A particle in a convex heptagon

The vertices are A(3, 0), B(5, 0), C(6, 1), D(5, 5), E(2, 5), F(0, 3) and G(0, 1). Bound the lowest eigenvalue λ of the continuum −∇² with hard walls.

Bounds are rounded outwards (lower ones down, upper ones up), and mean energies are rounded up. Gaps and errors come from the printed bounds.

Each side has a linear function d that vanishes on it, and a point's distance from it is d/|∇d|.

side | function | length | value at (3, 5/2) | length/distance
AB | d₁ = y | 2 | 5/2 | 4/5
BC | d₂ = y + 5 − x | √2 | 9/2 | 4/9
CD | d₃ = 25 − 4x − y | √17 | 21/2 | 34/21
DE | d₄ = 5 − y | 3 | 5/2 | 6/5
EF | d₅ = x + 3 − y | 2√2 | 7/2 | 8/7
FG | d₆ = x | 2 | 3 | 2/3
GA | d₇ = x + 3y − 3 | √10 | 15/2 | 4/3

The area is S = 24, the perimeter P = 18.528, and the last column adds up to Q = 7.2063. As d₃ + 11d₄ + 4d₇ = 68, the inradius is R ≤ 68/(√17 + 11 + 4√10) ≤ 2.449. With j = 2.4048255… the first zero of J₀, the classical inequalities for convex regions give:

name | inequality | bound
Hersch | λ ≥ (π/2R)² | 0.4113
Makai | λ ≥ (πP/4S)² | 0.3676
Faber–Krahn | λ ≥ πj²/S | 0.7570
Pólya–Szegő | λ ≤ j²Q/2S | 0.8683
Pólya | λ ≤ (πP/2S)² | 1.471

Next, |∇ψ|² = (∂yψ)² + (∂xψ)². The longest chords in these directions are 5×(0, 1) (between D and B) and 6×(1, 0) (between G and C). On a chord t×v, the squared derivative along v costs at least π²/t², so λ ≥ π²(1/25 + 1/36) ≥ 0.6689.

Barta's bound is the infimum of −∇²φ/φ for a positive φ. With φ = d₁^0.3 d₂^0.4 d₃^0.8 d₄^0.8 d₅^0.3 d₆^0.8 d₇^0.7 that ratio is

0.21/d₁² + 0.48/d₂² + 2.72/d₃² + 0.16/d₄² + 0.42/d₅² + 0.16/d₆² + 2.1/d₇² − 0.24/(d₁d₂) + 0.48/(d₁d₃) + 0.48/(d₁d₄) + 0.18/(d₁d₅) − 1.26/(d₁d₇) − 1.92/(d₂d₃) + 0.64/(d₂d₄) + 0.48/(d₂d₅) + 0.64/(d₂d₆) − 1.12/(d₂d₇) − 1.28/(d₃d₄) + 1.44/(d₃d₅) + 5.12/(d₃d₆) + 7.84/(d₃d₇) − 0.48/(d₄d₅) + 3.36/(d₄d₇) − 0.48/(d₅d₆) + 0.84/(d₅d₇) − 1.12/(d₆d₇).

Exact Bernstein coefficients on 14 triangles show it to be at least 0.594. At (2.7, 2.5), where d = (2.5, 4.8, 11.7, 2.5, 3.2, 2.7, 7.2), it is 0.5963. This bound is below Faber–Krahn's.

Crouzeix–Raviart elements prove λ₂ ≥ 1.85, so Temple's bound is mean − variance/(1.85 − mean). The trial states are d₁d₂d₃d₄d₅d₆d₇ times a polynomial. The mean energy and variance below belong to the polynomial that is best for Temple, and Rayleigh's upper bound has its own.

degree | terms | mean | variance | Temple | Rayleigh | gap/Rayleigh | time
0 | 1 | 0.9182 | 0.3341 | 0.5596 | 0.9182 | 39% | 7 ms
1 | 3 | 0.9246 | 0.3341 | 0.5635 | 0.8659 | 35% | 8 ms
2 | 6 | 0.9532 | 0.3245 | 0.5913 | 0.8284 | 29% | 9 ms
4 | 15 | 0.9380775 | 0.271003 | 0.6408 | 0.8110 | 21% | 20 ms
6 | 28 | 0.9127 | 0.22879 | 0.6686 | 0.8057 | 17% | 30 ms
8 | 45 | 0.8957 | 0.197 | 0.6892 | 0.8038 | 14% | 50 ms

Lehmann–Goerisch with 871 quintic finite-element functions gives 0.8023322 ≤ λ ≤ 0.8023335. Measured from the latter, Temple's error at degree 8 is about 77 times Rayleigh's. At A, with 161.6°, ψ grows as r^1.11, but these polynomials as r².